A donor in a parabolic dot and a magnetic field

The confinement has ω_x = 1, ω_y = 1 and ω_z = 1, and B = 3 lies along z. In effective atomic units and without spin, H = ½(p + A)² + ½x² + ½y² + ½z² − 1/r, with A = (−1.5y, 1.5x, 0). Enclose E, the lowest level with L_z = m = 0 and odd parity under z → −z, in the 3D continuum.

Bounds, including intermediate ones, are rounded outwards (lower ones down, upper ones up). Gaps and percentages come from the printed numbers.

In this sector H = H₀ − 1/r with H₀ = ½p² + 1.625ρ² + ½z², where ρ² = x² + y². Its transverse frequency is 1.803. Its spectrum in the sector starts at E₀ = 1.803 + 1.5·1 ≈ 3.303.

Dropping the harmonic terms leaves the Coulomb level n = 2, so E ≥ −1/8. By the diamagnetic inequality in the half-space z > 0, 0.11(p + A)² − 1/r ≥ −0.125/0.22. The rest of H is at least 2.7906, so E ≥ 2.2224. Giving 0.125p² to the attraction puts its level n = 2 at −0.125/0.25. Then H₀ − 0.125p² starts at 3.30278·√0.75 ≥ 2.8602. Together, E ≥ 2.3602. From above, the trial function r e^(−λr) with nℓ = 2p has ⟨H⟩ = 0.5λ² − 0.5λ + 7.125/λ², and λ = 2.1 gives E ≤ 2.7707.

To prove E ≥ ε, show that H − ε has no negative eigenvalue. For a share t of the kinetic energy, write H − ε = [t(p² + λ²)/2 − 1/r] + W. The bracket is diagonal in the Sturmians, which are Coulomb functions with the common exponent λ and ⟨1/r⟩ = 1. Its entries are tλn − 1, with n = radial nodes + ℓ + 1, so only the first few are negative. If W ≥ 0, then W ≥ WP(PWP)⁻¹PW for any projector P (Aronszajn), and with P on a few Sturmians that leaves a finite matrix. For one function φ, with w = ⟨s, Wφ⟩ on each Sturmian s, the determinant changes sign, so that one negative eigenvalue is lifted, if ⟨φ, Wφ⟩ + Σw²/(tλn − 1) < 0. Sturmians left out of a table have w = 0.

Take t = 0.1831, λ = 2.5 and ε = 2.41. Then H₀ − 0.09155p² starts at 3.3028·√0.8169 ≥ 2.9851. That is at least ε + tλ²/2 = 2.9821875, so W ≥ 0. For the single Sturmian φ with nℓ = 2p,
  Wφ = [4.0845/r − 5.535 + 1.625ρ² + ½z²]φ.
The table has each operator's element between s and φ at λ = 1. By scaling, w is their sum with the weights −5.535/2.5 = −2.214, 1.625/2.5³ = 0.104 and 0.5/2.5³ = 0.032, plus 4.0845 for s = φ.
s (nℓ) | overlap | ρ² | z² | w | tλn − 1 | w²/(tλn − 1)
2p | 2 | 6 | 9 | 0.5685 | −0.0845 | −3.825
3p | −1 | −9 | −27/2 | 0.8460 | 0.37325 | 1.918
4p | 0 | 9√10/5 | 27√10/10 | 0.8652 | 0.831 | 0.9008
4f | 0 | −12√10/5 | 12√10/5 | −0.5464 | 0.831 | 0.3593
5p | 0 | −3√5/5 | −9√5/10 | −0.2039 | 1.28875 | 0.03226
5f | 0 | 6√5/5 | −6√5/5 | 0.1932 | 1.28875 | 0.02896
The last column and ⟨φ, Wφ⟩ = 0.5685 add up to −0.017 < 0. That lifts the bracket's only negative entry, so E ≥ 2.41.

Now P takes all Sturmians with n ≤ N. The upper bound is Rayleigh–Ritz's in the same shells, with its own λ, and both are checked in interval arithmetic.
N | functions | λ | t | lower | upper | gap/binding | seconds, given λ
2 | 1 | 2.5 | 0.1831 | 2.411 | 2.78 | 0.42 | 0.01
3 | 2 | 3.5 | 0.1134 | 2.415 | 2.58 | 0.19 | 0.01
4 | 4 | 2.7 | 0.164 | 2.4219 | 2.462 | 0.046 | 0.01
6 | 9 | 3 | 0.1415 | 2.42309 | 2.4274 | 0.0049 | 0.01
8 | 16 | 4 | 0.09074 | 2.423445 | 2.42374 | 3.4e-4 | 0.02
11 | 30 | 5 | 0.06201 | 2.423479 | 2.4235099 | 3.5e-5 | 0.02
15 | 56 | 5 | 0.062 | 2.42350638 | 2.42350653 | 1.7e-7 | 0.01
With E₀ ≈ 3.302775638, the binding energy obeys 0.87926910 ≤ E₀ − E ≤ 0.87926926, and relative gaps use its lower end. The earlier lower bounds fall short of the best upper one by 290% (free atom), 23% (diamagnetic inequality), 7.2% (shared kinetic energy) and 1.5% (one-function projection).

Keeping only the lowest angular momenta, at N = 11 and the same λ, with t searched afresh:
max ℓ | its weight in ψ at N = 15 (uncertified) | lower | upper
1 | 0.9675 | 2.415 | 2.53
3 | 0.0316 | 2.42336 | 2.4283
5 | 8.1e-4 | 2.423467 | 2.42368
7 | 1.9e-5 | 2.423471 | 2.4235147

The best Ritz function's moments (uncertified), with the first trial's in brackets, are ⟨1/r⟩ ≈ 0.925 (1.05), ⟨ρ²⟩ ≈ 0.509 (0.680) and ⟨z²⟩ ≈ 1.23 (1.02).

Varying a factor on the confining frequencies:
factor | E₀ | binding at least | at most
0.3 | 1.980 | 0.59330 | 0.59332
0.7 | 2.705 | 0.77713 | 0.77717
1 | 3.303 | 0.87926 | 0.87927
1.4 | 4.152 | 0.99597 | 0.99600

The sector's lowest level of H + gρ² is concave in g, and its slope is the mean ⟨ρ²⟩. So the chords between lower bounds at ±g and E ≤ 2.42350653 enclose that mean.
g | lower at g | lower at −g | mean ≥ | ≤
0.5 | 2.66250471 | 2.14813611 | 0.477 | 0.551
0.05 | 2.44878637 | 2.39787224 | 0.5055 | 0.5127
0.005 | 2.42605006 | 2.42095915 | 0.50870 | 0.50948
The magnetic moment is −dE/dB = −0.75⟨ρ²⟩, so it lies between −0.38211 and −0.38152.